Carrying a lower bound's operators from one geometry to the next: 6 electrons in 5 orbitals of malononitrile with its C3–C4 bond stretched to 1.70 Å

Malononitrile (C₃H₂N₂, SMILES N#CCC#N, with its heavy atoms numbered from the left), with its C3–C4 bond stretched from 1.45 to 1.70 Å. Bond lengths in Å: C4–N5 1.14. We keep 6 electrons in 5 atom-centred combinations of RHF/6-31G* orbitals, and freeze the other 28. They are 1 = sp(C3→C4), 2 = sp(C4→C3), 3 = sp(N5), 4 = p(C4), 5 = p(N5).

Let a_p and b_p remove an up and a down electron from orbital p, and E_pq = a_p†a_q + b_p†b_q. Then H = Σ h_pq E_pq + ½ Σ (pq|rs) (E_pq E_rs − δ_qr E_ps) is defined by these rounded integrals, with h_pq = h_qp and (pq|rs) = (qp|rs) = (rs|pq). Any others are set to zero. That can drop small repulsion integrals, apart from their mean field, which we add to h. With that and the rounding, this H is only a model of the active space. Energies are in millihartree.
h11 = −1836, h22 = −2530, h33 = −2798, h44 = −2359, h55 = −2647, h12 = −352, h13 = −12, h14 = −1, h15 = 3, h23 = 34, h24 = 4, h25 = −2, h45 = −155
(11|11) = 756, (11|22) = 455, (11|33) = 182, (11|44) = 338, (11|55) = 205, (22|22) = 790, (22|33) = 279, (22|44) = 609, (22|55) = 325, (33|33) = 770, (33|44) = 326, (33|55) = 662, (44|44) = 637, (44|55) = 387, (55|55) = 751
(12|12) = 12, (14|14) = 2, (23|23) = 2, (24|24) = 80, (25|25) = 4, (34|34) = 4, (35|35) = 91, (45|45) = 8
(11|12) = −5, (11|13) = −6, (11|23) = 9, (11|45) = −9, (22|12) = 10, (22|13) = −5, (22|14) = −2, (22|23) = 18, (22|45) = −20, (33|23) = −4, (33|45) = −21, (44|13) = −5, (44|23) = 8, (44|45) = −6, (55|23) = −4, (55|45) = −11
(14|24) = 2, (24|25) = −12, (24|34) = −7, (24|35) = 7, (25|34) = 2, (25|35) = −8, (34|35) = −12

E₀ is the lowest energy of this finite-basis H for 6 electrons with total spin 0. ⟨H⟩ is linear in the moments γ_pq = ⟨E_pq⟩ and Γ(pq|rs) = ⟨E_pq E_rs⟩ − δ_qr γ_ps, the spin-free one- and two-electron reduced density matrices (RDMs). As H is real, we can take the state to be real, with γ_pq = γ_qp and Γ(pq|rs) = Γ(rs|pq) = Γ(qp|sr). Minimizing ⟨H⟩ over all values of the moments that meet a chosen set of necessary conditions is a semidefinite program, and gives a lower bound (the variational 2-RDM method, or bootstrap).

Our operators are the excitations E_pq, the triplet excitations M_pq = √6 b_p†a_q, the singlet pairs S_pq = b_q a_p + b_p a_q, the triplet pairs T_pq = √6 a_q a_p, the hole pairs S† and T†, and c_p = √2 a_p and c†. The square roots only clear fractions. Averaging a state over all directions of its spin leaves γ and Γ unchanged, so we always do so, for trial states too. Then γ and Γ determine the averages of our operators' products. Normal ordering gives
⟨E_pq†E_rs⟩ = δ_pr γ_qs + Γ(qp|rs)
⟨M_pq†M_rs⟩ = 3δ_pr γ_qs − Γ(qp|rs) − 2Γ(qs|rp)
⟨T_pq†T_rs⟩ = Γ(pr|qs) − Γ(ps|qr)
For holes, add 2δ_pq w_rs + 2δ_rs w_pq − δ_ps w_rq − δ_rq w_ps to each Γ(pq|rs), where w = δ − γ.

The N-representability conditions that we impose are:
- Sum rules, two for the number of electrons and one for the total spin: Σ γ_pp = 6, Σ_r Γ(pq|rr) = 5γ_pq and Σ_r Γ(pr|rq) = −γ_pq.
- Box bounds: 0 ≤ γ_pp ≤ 2, 0 ≤ Γ(pp|qq) ≤ 4, and any other γ is within ±1 and Γ within ±2.
- ⟨A†A⟩ ≥ 0 for each single operator A above.
- The square O†O has ⟨O†O⟩ ≥ 0 for every real combination O of the operators in a chosen basis, so that their moment matrix ⟨A†B⟩ is positive semidefinite. It has a block for each type of operator, and the constant 1 counts as type E. Complete blocks give the P (S, T), Q (S†, T†) and G (E, M) conditions.

This H is small enough to diagonalize, so we do that first. To make a trial state, we take the main kets of the exact lowest state, and optimize and round their amplitudes. This trial state, which we don't normalize, gives an upper bound. In its kets, pq creates the singlet pair a_p†b_q† + a_q†b_p†, and pp creates a_p†b_p†.
ψ = 100|12 33 45⟩ + 89|22 33 45⟩ + 73|22 33 55⟩ + 72|12 33 55⟩ + 67|11 33 45⟩ + 65|12 33 44⟩ + 56|22 33 44⟩ + 48|11 33 44⟩ + 46|11 33 55⟩ + 11|13 22 45⟩ + 11|13 22 55⟩ − 8|11 23 45⟩ + 8|15 24 33⟩ − 7|11 23 55⟩ − 7|12 44 55⟩ + 6|13 22 44⟩ − 5|11 23 44⟩ − 5|11 44 55⟩ − 5|22 44 55⟩ − 5|33 44 55⟩ − 2|13 44 55⟩
Its energy is U ≈ −9989.766, and its correlation energy, counted from the determinant of its most occupied natural orbitals, is 49. The orbitals hold 0.89, 1.12, 1.98, 0.96 and 1.05 electrons. By the gap we mean U minus the lower bound, and by a gain or loss a rise or fall of the lower bound. We also solve with complete blocks beforehand, and use that bound and E₀ to judge our progress and decide when to stop.

We start from 25 operators, and add 12 by a quick search that, after each solve, takes the candidate with the highest estimated gain per operator. That gives this basis:
Complete blocks: S, T
Block M: M43, M53
Block S†: S11†, S12†, S13†, S22†, S33†, S44†, S45†, S55†
Block T†: T14†, T24†
The bound is then −10069.5.

At each step we look for single operators or small groups that would rule out the current minimizer, and shortlist them, mainly by cheap estimates that use ψ. We try each candidate by solving again, and keep the one that raises the bound most per operator. Those that we show or work through are picked afterwards: the winner, and a sample that favours large gains and violations. Choices are made before rounding, and ties or very near ties are broken arbitrarily. Gains, losses and computed bounds follow from the rounded gaps, so a very small gain or loss shows as zero. Moments, matrix entries, weights and other diagnostics are each rounded from unrounded values, so they can disagree in the last digits, or show as zero when small. Numbers are computed in floating point unless they are called proved. Proved bounds are rounded outwards, and the windows between them come from the printed numbers, as do percentages. By the minimizer we mean the optimal moments, taken near their analytic centre if they aren't unique.

In tables, O combines the new operators, and perhaps some already in the basis, so that its square has a negative average at the minimizer.

Steps 1 to 6, showing only what we keep:
step | gap | add | O | ⟨O†O⟩ | in ψ | gain
1 | 79.7 | S24†, S25† | S24† − 0.9 S22† + 0.8 S25† | −3.0 | 0.50 | 21.7
2 | 58.0 | T35† | T35† + 0.8 T24† + 0.6 T14† | −3.8 | 0.04 | 4.8
3 | 53.2 | S14† | S33† − 0.8 S14† − 0.7 S24† | −0.75 | 0.058 | 5.6
4 | 47.6 | S34† | S33† + S34† | −0.44 | 0.014 | 2.9
5 | 44.7 | S35† | S35† − 0.7 S24† − 0.7 S25† | −0.57 | 0.020 | 5.0
6 | 39.7 | S23† | S23† + 0.9 S22† + 0.6 S12† | −0.56 | 0.016 | 1.9

The dual solution is a certificate: it writes ⟨H⟩ as the bound plus nonnegative terms, such as weighted squares. A term's slack is its value in ψ, so the slacks add up to the gap and show where the bound, or ψ, falls short. In a tight certificate, an operator's square can therefore have a large weight only if the operator nearly annihilates ψ. A certificate's split into squares isn't unique, so squares that we quote in different places can come from different splits.

Step 7. The gap is 37.8. We try 22 candidates, and show 6.
Terms with most slack, taking at most one from each block: the square of T24 − 0.69 T14 + 0.27 T34 − 0.24 T35 + … with weight 34 has 8; the square of T24† + 0.65 T14† − 0.42 T35† with weight 33 has 6.
The off-diagonal moments that lower the minimizer's energy most, relative to ψ, are Γ(24|35) = −0.29 (−0.01 in ψ; coefficient 14 in ⟨H⟩, counting every term with this moment), γ23 = −0.15 (−0.10 in ψ; coefficient 68 in ⟨H⟩), Γ(22|23) = −0.11 (−0.07 in ψ; coefficient 36 in ⟨H⟩) and Γ(24|52) = −0.47 (−0.53 in ψ; coefficient −24 in ⟨H⟩).
Gains from some candidates: M24 and M25 → 1.1; S15† → 0.4; T13† and T45† → 1.4; T23† → 0.0; T25† → 1.4; T34† → 1.0.
A larger group can help where its members can't. So when progress is slow, we may also add many of a block's operators at once, and repeatedly drop those that the certificate needs least. Of the groups along the way that are small enough for one step (never over 14) and keep over 15% of the gain that the pruning starts with, we take the one that gains most per operator. Blocks that are hardly violated or lack fewer than four operators are left out. A dash means that the operators added gain too little to be worth pruning, or that pruning left no such group.
block | lowest eigenvalue if complete | missing operators | gain from all | group left by pruning | its gain | per operator
E | −0.58 | 26 | 29.9 | 1, E22, E44, E45, E54 | 16.3 | 3.3
M | −0.48 | 23 | 9.1 | M11, M25, M32, M35, M45, M51, M52, M54, M55 | 6.6 | 0.73
T† | −0.91 | 7 | 5.5 | T25†, T34† | 2.9 | 1.5
We keep the constant, E22, E44, E45 and E54.

Steps 8 to 13, showing only what we keep:
step | gap | add | O | ⟨O†O⟩ | in ψ | gain
8 | 21.50 | E11 | E44 + 0.5 E22 + 0.42 E11 − 0.37 E45 + 0.3 E54 − 1.9 | −0.014 | 0.011 | 2.76
9 | 18.74 | E23 | E44 − 0.6 E45 + 0.4 E23 − 0.4 | −0.047 | 0.21 | 3.36
10 | 15.38 | T34† | T34† − 0.8 T24† − 0.7 T14† | −0.62 | 0.054 | 1.63
11 | 13.75 | S15† | S15† + 0.9 S25† − 0.6 S33† | −0.060 | 0.026 | 0.87
12 | 12.88 | E33 | (no short one found with round coefficients and a sizeable violation) | – | – | 0.56
13 | 12.32 | E32 | E32 − 0.5 E44 + 0.45 E33 − 0.4 E54 | −0.050 | 0.035 | 1.01

If a square averages to −v at the minimizer, forcing it up to zero should raise the bound by about kv²/2, where k is its stiffness. A new operator often gains more than that, since it allows other squares too. One extra solve gives the stiffness of every square: 1/k = gᵀ(∇²Φ)⁻¹g, where g is the gradient of that average with respect to the independent moments, and Φ = −μ Σ log det is the interior-point solver's barrier, summed over the blocks and scalar inequalities, at the central path's point with μ = gap/200.

Step 14. The gap is 11.31. We try 28 candidates, and show 9.
Slack in each block or other part of the certificate, leaving out any that rounds to zero: single operators 0.5, E 0.9, S 1.4, S† 6.8, T 1.7.
Terms with most slack: the square of S24† + 0.74 S14† − 0.68 S15† − 0.64 S25† + … with weight 79 has 3.9; the square of T45 + 0.19 T12 + 0.09 T23 + … with weight 32 has 1.2.
(a) The minimizer has Γ(24|35) = −0.14 (−0.01 in ψ; coefficient 14 in ⟨H⟩). For A = M34, B = M52 and C = M42,
⟨A†A⟩ = 3γ44 − 2Γ(33|44) − Γ(34|43) = 0.03
⟨A†B⟩ = −2Γ(24|35) − Γ(25|34) = 0.18, ⟨B†B⟩ = 3γ22 − 2Γ(22|55) − Γ(25|52) = 1.47
⟨A†C⟩ = −3Γ(24|34) = −0.04, ⟨B†C⟩ = −2Γ(22|45) − Γ(24|52) = −1.62, ⟨C†C⟩ = 3γ22 − 2Γ(22|44) − Γ(24|42) = 1.90
So O = A − 0.7B − 0.6C has ⟨O†O⟩ = −0.13, against 0.10 in ψ.
Adding M34, M42 and M52 would give the enlarged matrix the lowest eigenvalue −0.089, whose eigenvector's square has stiffness 350, which suggests a gain of 1.4. They gain 1.04, though none of them helps alone.
(b) The minimizer has Γ(12|45) = 1.00 (0.94 in ψ; coefficient 0 in ⟨H⟩) and Γ(13|45) = 0.06 (0.10 in ψ; coefficient 0 in ⟨H⟩). For A = T35†, B = T25† and C = T14†,
⟨A†A⟩ = 6 − 3γ33 − 3γ55 + Γ(33|55) − Γ(35|53) = 0.01
⟨A†B⟩ = −3γ23 + Γ(23|55) − Γ(25|53) = 0.152, ⟨B†B⟩ = 6 − 3γ22 − 3γ55 + Γ(22|55) − Γ(25|52) = 1.24
⟨A†C⟩ = Γ(13|45) − Γ(15|43) = 0.09, ⟨B†C⟩ = Γ(12|45) − Γ(15|42) = 1.45, ⟨C†C⟩ = 6 − 3γ11 − 3γ44 + Γ(11|44) − Γ(14|41) = 1.70
So O = A − 0.8B + 0.6C has ⟨O†O⟩ = −0.11, against 0.057 in ψ.
Adding T25† would give eigenvalue −0.072 and stiffness 52, so we expect 0.13. It gains 0.81.
Gains from other candidates: E13 → 0.02; E31 → 0.25; E34 → 0.02; M14 and M34 → 0.53; T13†, T23† and T45† → 1.23; T13† and T45† → 0.91; T23† and T45† → 1.19.
We keep T25†, which puts a triplet pair into sp(C4→C3) and p(N5). To see why T35† and T25† go together, note that T35†|13 22 45⟩ = T25†|12 33 45⟩. These kets have amplitudes 11 and 100 in ψ, so they cancel in T35† − 0.11 T25†. Its square averages to 0.00023 in ψ, against 0.016 for T35† alone. The new certificate has T25† in the square of T35† − 0.17 T25† − 0.08 T34† − 0.03 T24† + …, with weight 123.

Step 15. The gap is 10.50. We try 40 candidates, and show 7.
Off the diagonal, the energy is lowered most by Γ(24|42) = −0.599 (−0.574 in ψ; coefficient 80 in ⟨H⟩), Γ(24|35) = −0.14 (−0.01 in ψ; coefficient 14 in ⟨H⟩), Γ(22|45) = 1.087 (1.057 in ψ; coefficient −40 in ⟨H⟩) and Γ(35|35) = −0.042 (−0.030 in ψ; coefficient 91 in ⟨H⟩).
Gains from some candidates: E35 → 0.03; M11 and M21 → 0.47; M11, M21 and M34 → 0.47; M11, M21 and M35 → 0.47; M31 and M35 → 0.02; T13† → 0.07; T23† → 0.06.
We again try pruning whole blocks.
block | lowest eigenvalue if complete | missing operators | gain from all | group left by pruning | its gain | per operator
E | −0.51 | 17 | 3.21 | E12, E21 | 1.12 | 0.56
M | −0.39 | 23 | 4.75 | M11, M21, M45 | 1.94 | 0.65
T† | −0.70 | 5 | 1.32 | T12†, T45† | 0.90 | 0.45
We keep M11, M21 and M45.

Steps 16 and 17, showing only what we keep:
step | gap | add | O | ⟨O†O⟩ | in ψ | gain
16 | 8.56 | T23†, T45† | T23† + T45† | −0.50 | 0.011 | 1.23
17 | 7.33 | M31 | M21 + M31 + 0.74 M11 | −0.014 | 0.013 | 0.46

With 25 operators added, the gap is 6.87. We stop here, after trying one more step and undoing it, because its best candidate, M12, M22 and M54, would gain 0.22, which is only 0.073 per operator. The gap misses our target of 5.97 by a factor of about 1.15, so we loosen our target for the next geometry by that factor. We try removing each operator in turn, and drop 11 that add little. We keep these, with a gap of 7.22:
Complete blocks: S†
Block E: 1, E11, E22, E23, E32, E33, E44, E45, E54
Block M: M11, M21, M31, M45
Block S: all but S15, S34 and S35
Block T: T12, T14, T23, T24
Block T†: all but T12†, T13† and T15†

The sum-of-squares certificate for the conditions that we chose, rounded to rational numbers and verified in exact arithmetic, proves E₀ ≥ −9996.99. These are some of its main squares:
weight | operator | slack
362 | E44 + 0.95 E22 + 0.82 E11 − 3.79 + … | 0.9
162 | S12† + 0.94 S11† + 0.22 S22† − 0.1 S23† + … | 0.6
84 | M21 + 0.7 M11 + 0.32 M31 + 0.08 M45 | 0.5
62 | S11 − 0.57 S12 − 0.12 S22 − 0.09 S13 + … | 0.2
The sum E11 + E22 counts the electrons in sp(C3→C4) and sp(C4→C3) together, and that number fluctuates much less than its parts: its variance is 0.014 in ψ, against 0.39 for E22 alone.
The operator S12† + 0.9 S11† puts an electron into the bonding combination of sp(C4→C3) and sp(C3→C4), φ2 + 0.9φ1 (where φ_p is orbital p), which already holds 1.97 electrons. So its square averages to only 0.034 in ψ, against 1.2 for S12† alone.
The operator M21 + 0.9 M11 puts an electron into the bonding combination of sp(C4→C3) and sp(C3→C4), φ2 + 0.9φ1, which already holds 1.97 electrons. So its square averages to only 0.087 in ψ, against 0.87 for M21 alone.

With the trial state, we have proved −9996.99 ≤ E₀ ≤ −9989.76, a window of 7.23, or 15% of ψ's correlation energy. Our earlier diagonalization gave E₀ ≈ −9990.05, so the lower bound is off by 6.94 and the upper by 0.29.

The next geometry: 6 electrons in 5 orbitals of malononitrile with its C3–C4 bond stretched to 2.00 Å. We number each geometry's orbitals to match the last as well as we can, by their names, integrals and mean-field density, and carry each operator over by those numbers. H now has these integrals:
h11 = −1636, h22 = −2437, h33 = −2774, h44 = −2290, h55 = −2619, h12 = −211, h13 = −13, h14 = −3, h15 = 3, h23 = 39, h24 = 3, h25 = −2, h45 = −155
(11|11) = 688, (11|22) = 382, (11|33) = 166, (11|44) = 291, (11|55) = 185, (22|22) = 726, (22|33) = 272, (22|44) = 583, (22|55) = 317, (33|33) = 769, (33|44) = 324, (33|55) = 662, (44|44) = 633, (44|55) = 386, (55|55) = 751
(12|12) = 10, (24|24) = 78, (25|25) = 4, (34|34) = 4, (35|35) = 91, (45|45) = 8
(11|12) = −13, (11|13) = −6, (11|23) = 7, (11|45) = −7, (22|12) = 2, (22|13) = −4, (22|23) = 12, (22|45) = −19, (33|12) = −2, (33|23) = −3, (33|45) = −21, (44|12) = −4, (44|13) = −4, (44|23) = 4, (44|45) = −5, (55|12) = −3, (55|23) = −5, (55|45) = −11
(14|24) = 2, (15|35) = 2, (24|25) = −12, (24|34) = −7, (24|35) = 7, (25|34) = 2, (25|35) = −9, (34|35) = −12

As before, we first diagonalize H, solve with complete blocks, and make a trial state:
ψ = 50|12 33 45⟩ + 45|22 33 45⟩ + 38|22 33 55⟩ + 35|12 33 55⟩ + 32|12 33 44⟩ + 28|22 33 44⟩ + 26|11 33 45⟩ + 19|11 33 44⟩ + 17|11 33 55⟩ + 8|13 22 55⟩ + 7|13 22 45⟩ + 5|15 24 33⟩ − 4|11 23 45⟩ − 4|11 23 55⟩ − 3|12 44 55⟩ + 3|13 22 44⟩ − 3|22 44 55⟩ − 3|33 44 55⟩ − 2|11 23 44⟩ − 2|11 44 55⟩
Its energy is U ≈ −9544.145, and its correlation energy, counted from the determinant of its most occupied natural orbitals, is 56. The orbitals hold 0.81, 1.21, 1.98, 0.95 and 1.05 electrons.

With the same 51 operators, the bound is −9555.68 and the gap is 11.53. This is what removing some of them would lose, for the last H and for this one:
operator | loss before | loss now
E23 | 0.23 | 0.22
M21 | 2.66 | 4.21
S11 | 5.54 | 4.83
S13 | 0.29 | 0.18
S34† | 6.01 | 8.67
T23† | 20.30 | 19.8
T35† | 1.29 | 1.43

Step 1. The gap is 11.53. We try 50 candidates, and show 13.
Slack by part: box bounds 2.1, single operators 0.6, E 1.2, M 0.6, S 2.3, S† 3.0, T 0.4, T† 1.3.
Terms with most slack: 2.0(2 − Γ(12|55)) has 2.1; the square of S24 − 0.5 S25 − 0.34 S14 − 0.04 S11 + … with weight 53 has 1.5.
(a) The minimizer has Γ(12|33) = 0.70 (1.83 in ψ; coefficient −4 in ⟨H⟩). For A = E22, B = E21 and C = E33,
⟨A†A⟩ = γ22 + Γ(22|22) = 1.79
⟨A†B⟩ = γ12 + Γ(12|22) = 1.50, ⟨B†B⟩ = γ11 + Γ(12|21) = 1.41
⟨A†C⟩ = Γ(22|33) = 2.37, ⟨B†C⟩ = Γ(12|33) = 0.70, ⟨C†C⟩ = γ33 + Γ(33|33) = 3.92
So O = A − 0.7B − 0.4C has ⟨O†O⟩ = −0.50, against 0.12 in ψ.
Adding E21 would give eigenvalue −0.53 and stiffness 8.3, so we expect 1.2. It gains 2.55.
(b) The minimizer has Γ(12|33) = 0.70 (1.83 in ψ; coefficient −4 in ⟨H⟩) and Γ(13|32) = 0.19 (−0.93 in ψ; coefficient 0 in ⟨H⟩). For A = T13† and B = T23†,
⟨A†A⟩ = 6 − 3γ11 − 3γ33 + Γ(11|33) − Γ(13|31) = 0
⟨A†B⟩ = −3γ12 + Γ(12|33) − Γ(13|32) = −2.22, ⟨B†B⟩ = 6 − 3γ22 − 3γ33 + Γ(22|33) − Γ(23|32) = 0.01
So O = A + B has ⟨O†O⟩ = −4.4, against less than 0.01 in ψ.
Adding T13† would give eigenvalue −2.2 and stiffness 14, so we expect 34, except that a gain can't exceed the gap. It gains 2.21.
Gains from other candidates: E12 → 2.27; E12, E21 and E55 → 3.06; E15 and E25 → 2.07; E31 → 2.23; M32 → 2.20; M33 → 2.20; M54 → 0.00; M55 → 2.08; T15 → 0.00; T15 and T25 → 2.02; T15† → 2.10.
We keep E21, which moves an electron from sp(C3→C4) to sp(C4→C3). The operator E21 − 0.8 E22 takes an electron from the antibonding combination of sp(C3→C4) and sp(C4→C3), φ1 − 0.8φ2, which holds only 0.07 electrons. So its square averages to only 0.13 in ψ, against 1.4 for E21 alone. The new certificate has E21 in the square of E32 + 0.3 E21 − 0.29 E22 − 0.21 E44 + …, with weight 41, and its cross terms with E21 supply −5.2 of the coefficient −8 of Γ(12|44) in ⟨H⟩.

With 1 operator added, the gap is 8.98. We stop here, because the gap meets our loosened target of 9.56, though it misses the original one of 8.32. Complete blocks would leave 3.65. We try removing each operator in turn, and drop T12, T14, T23 and T24, which add little. The gap is then 9.12.

The sum-of-squares certificate for the conditions that we chose, rounded to rational numbers and verified in exact arithmetic, proves E₀ ≥ −9553.27. These are some of its main squares:
weight | operator | slack
348 | E22 + 0.91 E44 + 0.89 E11 − 3.69 + … | 0.8
97 | S11† + 0.89 S12† + 0.18 S13† − 0.05 S22† + … | 0.7
80 | M21 + 0.56 M11 + 0.37 M31 + 0.1 M45 | 0.6
29 | S45 − 0.89 S44 − 0.58 S55 − 0.33 S22 + … | 0.6
The sum E11 + E22 counts the electrons in sp(C3→C4) and sp(C4→C3) together, and that number fluctuates much less than its parts: its variance is 0.021 in ψ, against 0.34 for E22 alone.

With the trial state, we have proved −9553.27 ≤ E₀ ≤ −9544.14, a window of 9.13, or 16% of ψ's correlation energy. Our earlier diagonalization gave E₀ ≈ −9544.69, so the lower bound is off by 8.58 and the upper by 0.55.

Here is a summary, with the gap that each H has if we give it the final basis, or complete blocks:
C3–C4 in Å | gap at first | added | dropped | kept | gap then | with the final basis | with complete blocks
1.7 | 79.7 | 25 | 11 | 51 | 7.22 | 15.60 | 2.577
2 | 11.53 | 1 | 4 | 48 | 9.12 | 9.12 | 3.65